H in a slab of width 3.5, m = 1: a lower bound from the local energy, built term by term

An electron moves at distance r from a nucleus of charge 1 fixed at the origin. A hard wall confines it to −1 ≤ z ≤ 2.5. E is the lowest level with angular momentum 1 about the z axis. In atomic units
  H = −∇²/2 + V, with V = −1/r.
A large variational calculation gives E ≈ 0.220569 (computed). The task is to prove a lower bound without a basis set.

The configurations are |z| ≤ r with −1 ≤ z ≤ 2.5. The lowest state is unique and has no nodes beyond those that its symmetry forces, so it is χ times a function of r and z, where χ = x + iy. As ∇²χ = 0, ∇²(χf) = χΔf, where Δf = ∇²f + 2∇χ·∇f/χ. Then
  |∇r|² = 1, |∇z|² = 1, ∇r·∇z = z/r, Δr = 4/r, Δz = 0.

The local energy of φ = χ exp(−S) is
  W = Hφ/φ = V + ΔS/2 − |∇S|²/2.
For any state ψ of this form, integration by parts gives ⟨ψ|H − W|ψ⟩ = ∫|∇ψ − ψ∇φ/φ|²/2 ≥ 0, so E ≥ inf W (Barta's inequality). Here S must be finite inside the region. It may have cusps, but no kink across a surface, which would add a delta function to W. W is concave in the coefficients of S, so optimizing them is a convex problem with one constraint for each configuration, and only a few constraints are active. Adding a multiple of f to S changes W at the rate Δf/2 − ∇S·∇f. It can raise the best bound by at most its coefficient times the sum of these rates, weighted by the active constraints' Lagrange multipliers. Limits are for ε → 0⁺. Where W diverges, the constraint is that its leading coefficient is not negative, and the rates are those of that coefficient. The rates use the printed coefficients. Multipliers and optimized values are only computed. The multipliers add up to 1, apart from those where W diverges, and negligible ones are left out. “Proved” means that W ≥ the bound, with its denominators cleared, was verified rigorously for all configurations by Bernstein subdivision. Proved bounds are rounded down, and the gaps and their percentages come from the bounds and E as printed.

Start with S = αr + βz + γ ln(1 + z) + δ ln(2.5 − z), for which
  W = (2α − 1)/r − α²/2 − γ/(2(1 + z)²) − δ/(2(2.5 − z)²) − (β + γ/(1 + z) − δ/(2.5 − z))²/2 − αz(β + γ/(1 + z) − δ/(2.5 − z))/r.
With δ = −0.8, γ = −0.6, β = −0.18 and α = 0.55, E ≥ 0.057 is proved, which leaves a gap of 0.16 to the computed E.
At the optimum, the active constraints are:
  (1) r = 1/ε + 0.5, z = 0.5 (far away, at 90° to +z): W → −α²/2 − β²/2 − 2βγ/3 + βδ/2 − 2γ²/9 + γδ/3 − δ²/8 − 2γ/9 − δ/8, multiplier 0.58
  (2) r = 1.76, z = 1.76 (along +z): multiplier 0.28
  (3) r = 0.49, z = −0.49 (along −z): multiplier 0.14
Constraint (1) lies on r = 1/ε + z, where
  W → −α²/2 − γ/(2(1 + z)²) − 2δ/(5 − 2z)² − (β + γ/(1 + z) − 2δ/(5 − 2z))²/2.

Each new term comes from a scan of simple ones, with constants sized from the variational wave function. Every candidate in turn is added, with all the coefficients roughly optimized, and one is picked by how much of the gap it closes, with a penalty for a long Δf. The other candidates shown are sampled afterwards, favouring those that gain, but leaving out any that beat it or nearly tie. Pairs of the candidates shown are tried too, though some may be skipped. A pair is kept only if it looks clearly better than those tried that include the term picked and have no tiny coefficient. The search also tries dropping a term that it added earlier, or changing any constant in it. These tries are reported only when they are adopted.

Round 1. About 45 candidates are tried for a term ηf, including these:
  f = z⁴/(1 + r), Δf = 12z²/(1 + r) − 12z⁴/(r(1 + r)²) + 2z⁴/(1 + r)³.
  f = z²/(1 + r)², Δf = 2/(1 + r)² − 16z²/(r(1 + r)³) + 6z²/(1 + r)⁴.
  f = r², Δf = 10. It makes ε²W → −2η² at r = 1/ε, z = 0, so η = 0.
  f = 1/(2 + r + z), Δf = −8/(r(2 + r + z)³).
  f = r²/(3 + r), Δf = 10/(3 + r) − 8r/(3 + r)² + 2r²/(3 + r)³.
With all the coefficients optimized again:
  f | rates at (1), (2), (3) | weighted sum | best η | bound
  z⁴/(1 + r) | 0, −5.3, 0.19 | −1.5 | −0.033 | 0.102
  z²/(1 + r)² | 0, −0.58, −1.1 | −0.32 | −0.52 | 0.159
  1/(2 + r + z) | 0, 0.067, −1.0 | −0.12 | −0.82 | 0.118
  r²/(3 + r) | −0.55, 0.025, 0.85 | −0.19 | −0.27 | 0.093
Keep z²/(1 + r)², so that S = αr + βz + γ ln(1 + z) + δ ln(2.5 − z) + ηz²/(1 + r)².
With η = −0.5, δ = −0.9, γ = −0.97, β = 0.002 and α = 0.54, E ≥ 0.158 is proved, which leaves a gap of 0.063.
At the optimum, the active constraints are:
  (1) r = 1/ε + 0.74, z = 0.74 (far away, at 90° to +z): multiplier 0.753
  (2) r = 0.5, z = −0.033 (at 94° to +z): multiplier 0.16
  (3) r = 2.08, z = 2.08 (along +z): multiplier 0.08
  (4) r = 0.85, z = −0.85 (along −z): multiplier 0.007
Constraint (3) lies on r = z, where
  W = (2α − 1)/z + (2η − γ)/(2(1 + z)²) − 8ηz/(1 + z)³ + 3ηz²/(1 + z)⁴ − 2δ/(5 − 2z)² − (α + β + γ/(1 + z) + 2ηz/(1 + z)² − 2ηz²/(1 + z)³ − 2δ/(5 − 2z))²/2.

Round 2. About 45 candidates are tried for a term ζf, including these:
  f = ln(20 + r²), Δf = 10/(20 + r²) − 4r²/(20 + r²)².
  f = z⁴/(1 + r)², Δf = 12z²/(1 + r)² − 24z⁴/(r(1 + r)³) + 6z⁴/(1 + r)⁴.
  f = ln(2 + r + z), Δf = 4/(r(2 + r + z)) − 2/(2 + r + z)² − 2z/(r(2 + r + z)²).
  f = z/(3 + r)², Δf = 6z/(3 + r)⁴ − 12z/(r(3 + r)³).
  f = ln(5 + r²), Δf = 10/(5 + r²) − 4r²/(5 + r²)².
With all the coefficients optimized again:
  f | rates at (1), (2), (3), (4) | weighted sum | best ζ | bound
  ln(20 + r²) | 0, 0.22, −0.20, −0.30 | 0.017 | 0.073 | 0.160
  z⁴/(1 + r)² | 0, 0.0029, −6.1, −3.4 | −0.51 | −0.042 | 0.172
  ln(2 + r + z) | 0, 1.5, −0.64, 1.2 | 0.20 | 0.079 | 0.168
  z/(3 + r)² | 0, 0.062, −0.053, 0.34 | 0.0081 | 1.2 | 0.164
  ln(5 + r²) | 0, 0.82, −0.59, −1.1 | 0.076 | 0.062 | 0.162
Keep z⁴/(1 + r)², so that S = αr + βz + γ ln(1 + z) + δ ln(2.5 − z) + ηz²/(1 + r)² + ζz⁴/(1 + r)².
With ζ = −0.04, η = −0.5, δ = −0.995, γ = −0.97, β = −0.045 and α = 0.543, E ≥ 0.171 is proved, which leaves a gap of 0.050.
At the optimum, the active constraints are:
  (1) r = 3.18, z = 0.99 (at 72° to +z): multiplier 0.565
  (2) r = 1/ε + 0.6, z = 0.6 (far away, at 90° to +z): W → −α²/2 − β²/2 − 5βγ/8 + 10βδ/19 − 25γ²/128 + 25γδ/76 − 50δ²/361 − 25γ/128 − 50δ/361, multiplier 0.34
  (3) r = 0.52, z = −0.07 (at 98° to +z): multiplier 0.07
  (4) r = 0.78, z = −0.78 (along −z): multiplier 0.02
  (5) r = 2.38, z = 2.38 (along +z): multiplier 0.005
Constraint (4) lies on r = −z, where
  W = (1 − 2α)/z − γ/(2(1 + z)²) + η/(1 − z)² + 6ζz²/(1 − z)² + 8ηz/(1 − z)³ + 12ζz³/(1 − z)³ + 3ηz²/(1 − z)⁴ + 3ζz⁴/(1 − z)⁴ − 2δ/(5 − 2z)² − (α − β − γ/(1 + z) − 2ηz/(1 − z)² − 4ζz³/(1 − z)² − 2ηz²/(1 − z)³ − 2ζz⁴/(1 − z)³ + 2δ/(5 − 2z))²/2.

Round 3. About 45 candidates are tried for a term κf, including these:
  f = r². It makes ε²W → −2κ² at r = 1/ε, z = 0, so κ = 0.
  f = z², Δf = 2.
  f = z/(1 + r), Δf = 2z/(1 + r)³ − 6z/(r(1 + r)²).
  f = 1/(2 + r + z).
  f = ln(50 + r² − z²), Δf = 8/(50 + r² − z²) − 4r²/(50 + r² − z²)² + 4z²/(50 + r² − z²)².
  f = z/(1 + r)², Δf = 6z/(1 + r)⁴ − 12z/(r(1 + r)³).
  f = z³/(10 + r), Δf = 6z/(10 + r) − 10z³/(r(10 + r)²) + 2z³/(10 + r)³.
With all the coefficients optimized again:
  f | rates at (1), (2), (3), (4), (5) | weighted sum | best κ | bound
  z² | 0.54, 1.2, 0.90, −6.1, −39 | 0.46 | 0.044 | 0.185
  z/(1 + r) | −0.063, 0, 0.62, 2.2, −0.93 | 0.047 | 0.092 | 0.174
  1/(2 + r + z) | 0.016, 0, −0.54, −0.64, 0.36 | −0.040 | −0.27 | 0.174
  ln(50 + r² − z²) | 0.0083, 0, 0.068, 0.08, 0.08 | 0.011 | 0.096 | 0.173
  z/(1 + r)² | −0.014, 0, 0.49, 1.0, 0.20 | 0.047 | 0.15 | 0.175
  z³/(10 + r) | 0.17, 0, −0.019, 0.56, −10 | 0.056 | 0.15 | 0.175
Keep z², so that S = αr + βz + γ ln(1 + z) + δ ln(2.5 − z) + ηz²/(1 + r)² + ζz⁴/(1 + r)² + κz².
With κ = 0.044, ζ = −0.08, η = −0.7, δ = −0.99, γ = −0.94, β = −0.125 and α = 0.582, E ≥ 0.184 is proved, which leaves a gap of 0.037.
At the optimum, the active constraints are:
  (1) r = 3.62, z = 1.42 (at 67° to +z): multiplier 0.467
  (2) r = 1/ε + 0.4, z = 0.4 (far away, at 90° to +z): multiplier 0.31
  (3) r = 0.9, z = −0.13 (at 98° to +z): multiplier 0.21
  (4) r = 0.78, z = −0.78 (along −z): multiplier 0.01
  (5) r = 2.39, z = 2.39 (along +z): multiplier 0.003

Round 4. About 45 candidates are tried for a term νf, including these:
  f = z³/(1 + r), Δf = 6z/(1 + r) − 10z³/(r(1 + r)²) + 2z³/(1 + r)³.
  f = r². It makes ε²W → −2ν² at r = 1/ε, z = 0, so ν = 0.
  f = 1/(2 + r + z).
  f = ln(5 + r²).
Two more from the sample are left out, because their weighted sums of rates are unreliable.
With all the coefficients optimized again:
  f | rates at (1), (2), (3), (4), (5) | weighted sum | best ν | bound
  z³/(1 + r) | 0.039, 0, −0.18, 3.5, −35 | −0.090 | −0.030 | 0.186
  1/(2 + r + z) | 0.025, 0, −0.23, −0.64, 0.39 | −0.042 | −0.63 | 0.196
  ln(5 + r²) | −0.11, 0, 0.60, −0.40, −3.7 | 0.060 | 0.12 | 0.190
Keep 1/(2 + r + z), so that S = αr + βz + γ ln(1 + z) + δ ln(2.5 − z) + ηz²/(1 + r)² + ζz⁴/(1 + r)² + κz² + ν/(2 + r + z).
With ν = −0.6, κ = 0.05, ζ = −0.07, η = −0.7, δ = −0.985, γ = −0.95, β = −0.156 and α = 0.55, E ≥ 0.194 is proved, which leaves a gap of 0.027.
At the optimum, the active constraints are:
  (1) r = 3.18, z = 1.23 (at 67° to +z): multiplier 0.615
  (2) r = 2.16, z = −0.09 (at 92° to +z): multiplier 0.34
  (3) r = 1/ε + 0.2, z = 0.2 (far away, at 90° to +z): multiplier 0.03
  (4) r = 2.3, z = 2.3 (along +z): multiplier 0.01
  (5) r = 0.85, z = −0.85 (along −z): multiplier 0.005

Round 5. About 40 candidates are tried for a term τf, including these:
  f = z⁴/(10 + r)², Δf = 12z²/(10 + r)² − 24z⁴/(r(10 + r)³) + 6z⁴/(10 + r)⁴.
  f = ln(20 + r² − z²), Δf = 8/(20 + r² − z²) − 4r²/(20 + r² − z²)² + 4z²/(20 + r² − z²)².
  f = z⁴/(1 + r).
  f = r². It makes ε²W → −2τ² at r = 1/ε, z = 0, so τ = 0.
One more from the sample is left out, because its weighted sum of rates is unreliable.
With all the coefficients optimized again:
  f | rates at (1), (2), (3), (4), (5) | weighted sum | best τ | bound
  z⁴/(10 + r)² | 0.031, 0.00031, 0, −1.3, −0.10 | 0.0057 | 0.94 | 0.1998
  ln(20 + r² − z²) | 0.0057, 0.044, 0, 0.2, 0.2 | 0.021 | 0.77 | 0.2032
  z⁴/(1 + r) | 1.27, 0.0146, 0, −57.1, −6.41 | 0.18 | 0.031 | 0.1998
Keep ln(20 + r² − z²), so that S = αr + βz + γ ln(1 + z) + δ ln(2.5 − z) + ηz²/(1 + r)² + ζz⁴/(1 + r)² + κz² + ν/(2 + r + z) + τ ln(20 + r² − z²).
With τ = 0.8, ν = −1.1, κ = 0.056, ζ = −0.05, η = −0.3, δ = −0.993, γ = −0.96, β = −0.1615 and α = 0.352, E ≥ 0.2026 is proved, which leaves a gap of 0.018.
At the optimum, the active constraints are:
  (1) r = 3.3, z = 1.28 (at 67° to +z): multiplier 0.566
  (2) r = 5.15, z = −0.08 (at 91° to +z): multiplier 0.32
  (3) r = 1.02, z = 0.26 (at 75° to +z): multiplier 0.1
  (4) r = 2.31, z = 2.31 (along +z): multiplier 0.009
  (5) r = 0.85, z = −0.85 (along −z): multiplier 0.005

Round 6. Try other constants in the term z²/(1 + r)², written as z²/(k + r)²:
  k = 0.2: 0.2000
  k = 0.5: 0.2014
  k = 3: 0.2060
  k = 5: 0.2067
Keep k = 5, so that S = αr + βz + γ ln(1 + z) + δ ln(2.5 − z) + ηz²/(5 + r)² + ζz⁴/(1 + r)² + κz² + ν/(2 + r + z) + τ ln(20 + r² − z²).
With τ = 0.7, ν = −1.1, κ = 0.09, ζ = −0.04, η = −3.8, δ = −0.986, γ = −0.95, β = −0.1625 and α = 0.375, E ≥ 0.2062 is proved, which leaves a gap of 0.014.

So far, S = 0.375r − 0.1625z − 0.95 ln(1 + z) − 0.986 ln(2.5 − z) − 3.8z²/(5 + r)² − 0.04z⁴/(1 + r)² + 0.09z² − 1.1/(2 + r + z) + 0.7 ln(20 + r² − z²)
gives E ≥ 0.2062. The gap is 8.8% of the first one. Optimized, all the terms give 0.2067, and leaving out one that was added earlier would give:
  without z²/(5 + r)²: 0.187
  without z⁴/(1 + r)²: 0.2009
  without z²: 0.167
  without 1/(2 + r + z): 0.173

The search went further. Those steps are left out, as each gained little or was not proved, but they did lead to a better bound. The best one proved is E ≥ 0.2081, which leaves a gap of 0.012, and comes from
  S = 0.329r − 0.161z − 0.95 ln(1 + z) − 0.986 ln(2.5 − z) − 4.5z²/(5 + r)² − 0.05z⁴/(1 + r)² + 0.082z² − 1/(2 + r + z) + 0.1 ln(20 + r² − z²) + 0.23r²/(3 + r).